Free energy of the spin-½ XYZ model on the bilayer square lattice at T = 8

The infinite bilayer square lattice has sites A and B in each cell (x,y). The bonds are A–A(1,0), A–A(0,1), A–B, B–B(1,0), B–B(0,1) and their translates, where a bare letter means cell 0. Each site has Pauli matrices X, Y, Z, and H is the sum of −XᵢXⱼ − 2 YᵢYⱼ − 4 ZᵢZⱼ over bonds. Bound f = −T ln tr e^(−H/T) per site.

Bounds are rounded outwards (lower ones down, upper ones up). Gaps and their scale Δ come from the printed numbers, and Δ is rounded up.

Cover the lattice with copies of a tile of N sites. The product of their Gibbs states gives Nf ≤ −T ln tr e^(−H_tile/T) + ⟨cut bonds⟩ (Gibbs–Bogoliubov). For a lower bound, put bonds related by H's symmetries in one class, and divide each coupling in the tile by the share of its class that the tiles keep. H is then the mean of that tiling's symmetric images, and as f is concave in H, Nf is at least the scaled tile's free energy.

The tile 1 = A, 2 = B has these levels.
even number of ↓: on ↑↑, ↓↓, [−4, 1; 1, −4] gives −5, −3
odd number of ↓: on ↑↓, ↓↑, [4, −3; −3, 4] gives 1, 7
The trace is e^(5/8) + e^(3/8) + e^(−1/8) + e^(−7/8) ≈ 4.6226, and the cut bonds average zero, so f ≤ −6.1238. It lacks a class of bond, and so gives no lower bound.

The tile 1 = A(0,−1), 2 = B(0,−1), 3 = A, 4 = B, repeated by (1,0) and (0,2), has these levels.
even number of ↓: the characteristic polynomial has the factor E³ − 336E − 1024, and the levels are −16.558, −16, −3.140, 0 (×3), 16, 19.697
odd number of ↓: −8, −4, 0 (×4), 4, 8
With them unrounded, the trace is e^(2.07) + e^(2) + e^(1) + e^(1/2) + e^(0.39) + … ≈ 29.354, so f ≤ −6.7588. Scaling 1–3, 2–4 by 4 makes the trace e^(5.435) + e^(5) + e^(3) + e^(2.65) + e^(5/2) + … ≈ 435.88, so f ≥ −12.1548.

These are the bounds from the most compact tiles found, with times that leave out that search.
N | bonds kept | f ≥ | f ≤ | time
2 | 1 of 5 | – | −6.1238 | <0.01 s
4 | 4 of 10 | −12.1548 | −6.7588 | <0.01 s
6 | 7 of 15 | −11.3850 | −6.9692 | 0.01 s
8 | 12 of 20 | −10.9620 | −7.5339 | 0.03 s

Now order the sites by y, then x, then letter. Give each a shield, a few earlier sites, and let h be its bonds to earlier sites. By strong subadditivity, f is at least the mean over sites of ⟨h⟩ − T[S(site and shield) − S(shield)]. Each term alone is at least −T ln λmax(R), where R is e^(−h/T) traced over the site.
A has the earlier neighbours A(−1,0), A(0,−1), and R has eigenvalues 2.000, 2.258, 3.090, 3.299. Its shield then grows by B(−1,0), A(1,−1), B(0,−1).
B has the earlier neighbours A, B(−1,0), B(0,−1), and R has eigenvalues 2.311 (×4), 2.710 (×2), 4.892 (×2). Its shield then grows by B(1,−1), B(2,−1).
So −4 ln(3.299 × 4.892) gives f ≥ −11.13. The Markov entropy decomposition instead minimizes that mean over density matrices that agree wherever their images under H's symmetries overlap, with shields grown to k sites. Its gap to the best tiling's f ≤ −7.5339 is given relative to Δ = 4.64, the most that the best lower bound lets f lie below −T ln 2.
k | unknown averages | f ≥ | gap/Δ | time
2 | 27 | −10.7247 | 69% | 0.09 s
3 | 51 | −10.3339 | 60% | 0.1 s
4 | 177 | −10.2302 | 58% | 0.4 s
5 | 822 | −10.1752 | 57% | 7 s

These are some uncertified averages in the density matrices that attain those bounds, with a dash where none of them holds the sites.
average | k = 2 | k = 3 | k = 5
⟨XX⟩ on A, A(1,0) | −0.021 | −0.024 | −0.025
⟨YY⟩ on A, A(1,0) | 0.063 | 0.074 | 0.053
⟨ZZ⟩ on A, A(1,0) | 0.830 | 0.861 | 0.917
⟨XX⟩ on A, B | −0.021 | −0.021 | −0.023
⟨YY⟩ on A, B | 0.063 | 0.078 | 0.047
⟨ZZ⟩ on A, B | 0.830 | 0.861 | 0.918
⟨ZZ⟩ on A, B(−1,0) | 0.985 | 0.827 | 0.916
⟨ZZ⟩ on A(−1,0), A(0,−1) | 0.985 | 0.960 | 0.912
⟨ZZ⟩ on A(0,−1), B(−1,0) | – | 0.874 | 0.961

With translations as the only lattice symmetry, k = 4 gives −10.3021. For comparison, the high-temperature series −T ln 2 − (105/4)T⁻¹ + 20T⁻² − (1673/8)T⁻³ is no bound. It is set beside the bounds on f here.
T | k = 4 ≥ | tiles ≤ | series
32 | −23.054 | −22.664 | −22.988
16 | −13.103 | −12.054 | −12.704
8 | −10.231 | −7.533 | −8.922
4 | −10.059 | −6.428 | −11.353
2 | −10.076 | −6.225 | −35.652